A strict-correlation bound on the ground state of two electrons hopping on 7 sites of a triangular lattice

A finite lattice model has two spin-polarized electrons, at most one per site. Along two unit vectors at 60°, the sites are A (2,0), B (3,0), C (0,1), D (1,1), E (2,1), F (0,2), G (1,2):

     A B
  C D E
   F G

The softened Coulomb pair energy 300/√(r² + 9) is rounded to w = 95, 87, 83, 75 at squared distances r² = 1, 3, 4, 7. A uniform field, adding 10 per unit of the first coordinate, gives the rounded site energies v = A 20, B 30, C 0, D 10, E 20, F 0, G 10. With n_i counting the particles on site i, the Hamiltonian is Ĥ = T + Σ v_i n_i + W, where W is the total repulsion and T hops with amplitude −t = −10 along the bonds AB, AD, AE, BE, CD, CF, DE, DF, DG, EG, FG. E₀ is its lowest eigenvalue.

Bounds are rounded outwards (lower ones down, upper ones up). Gaps come from the printed numbers.

The pair energies are
   B  C  D  E  F  G
A 95 87 95 95 83 87
B    75 87 95 75 83
C       95 83 95 87
D          95 95 95
E             87 95
F                95

Upper bounds. Without hopping, the best configuration (list of occupied sites) is CF, with repulsion 95 and site energy 0, so E₀ ≤ 95. A trial vector from diagonalizing 21 states gives E₀ ≤ 59.832, with ⟨n⟩ = A 0.25, B 0.17, C 0.45, D 0.22, E 0.33, F 0.43, G 0.15. Gaps are relative to the 35.168 that hopping gains.

Lower bounds. For any potential u, Ĥ = (T + Σ (v_i + u_i) n_i) + (W − Σ u_i n_i). The first part describes free fermions, and is at least the sum of its lowest filled levels, which are rounded down here. The second is classical, and is at least its minimum over the 21 configurations.
1. Take u = 0. The filled levels sum to −24.705 − 3.028 = −27.733. The classical minimum is 75, at BC (tied with BF). So E₀ ≥ 47.267 (gap 36%).
2. Take u = −v, which leaves bare hopping. The filled levels sum to −33.941 − 15.930 = −49.871. The classical minimum is 95 + 0 = 95, at CF. So E₀ ≥ 45.129 (gap 42%).
3. Take the mean field of the trial occupations, Σ_{j≠i} w_ij ⟨n_j⟩, rounded and shifted: u = (19, 16, 0, 31, 13, 3, 31). The filled levels sum to −14.739 + 8.547 = −6.192. The classical minimum is 95 − 62 = 33, at DG. So E₀ ≥ 26.808 (gap 94%).
4. Maximize over u, which is Kohn–Sham theory with the strictly correlated functional, and round: u = (8, 0, 12, 20, 8, 12, 12). The filled levels sum to −11.426 + 6.051 = −5.375. The classical minimum is 83 − 20 = 63, at AF (tied with BC, BF, CD, CE, CG, DF and DG). So E₀ ≥ 57.625 (gap 6.3%).

Before u is rounded, mixtures of the free ground states and of the classical minima share one density, A 0.26, B 0.17, C 0.40, D 0.22, E 0.34, F 0.44, G 0.17 (uncertified). The determinant of the filled levels is itself a trial state, with energy at most 60.1. The gap of 2.207 has two sources: the trial vector lies 0.212 above step 4's sum of levels and 1.995 above its classical minimum. Eight of the vector's likeliest configurations are
configuration | repulsion W | Σu | W − Σu above its minimum | probability
CE | 83 | 20 | 0 | 0.144
EF | 87 | 20 | 4 | 0.134
AF | 83 | 20 | 0 | 0.117
AC | 87 | 20 | 4 | 0.090
CD | 95 | 32 | 0 | 0.079
BF | 75 | 12 | 0 | 0.073
CG | 87 | 24 | 0 | 0.069
BC | 75 | 12 | 0 | 0.060

Changing the hopping, with u optimized anew and each gap relative to that hopping's gain:
t | E₀ ≥, with u = 0 | E₀ ≥, best u | E₀ ≤ | gap
2 | 73.8 | 92.084 | 92.515 | 17%
5 | 67.6 | 80.43 | 82.48 | 16%
10 | 47.2 | 57.625 | 59.832 | 6.3%
20 | −0.5 | 9.29 | 11.61 | 2.8%
50 | −148.7 | −138.95 | −136.73 | 0.96%
200 | −896.1 | −886.27 | −884.05 | 0.23%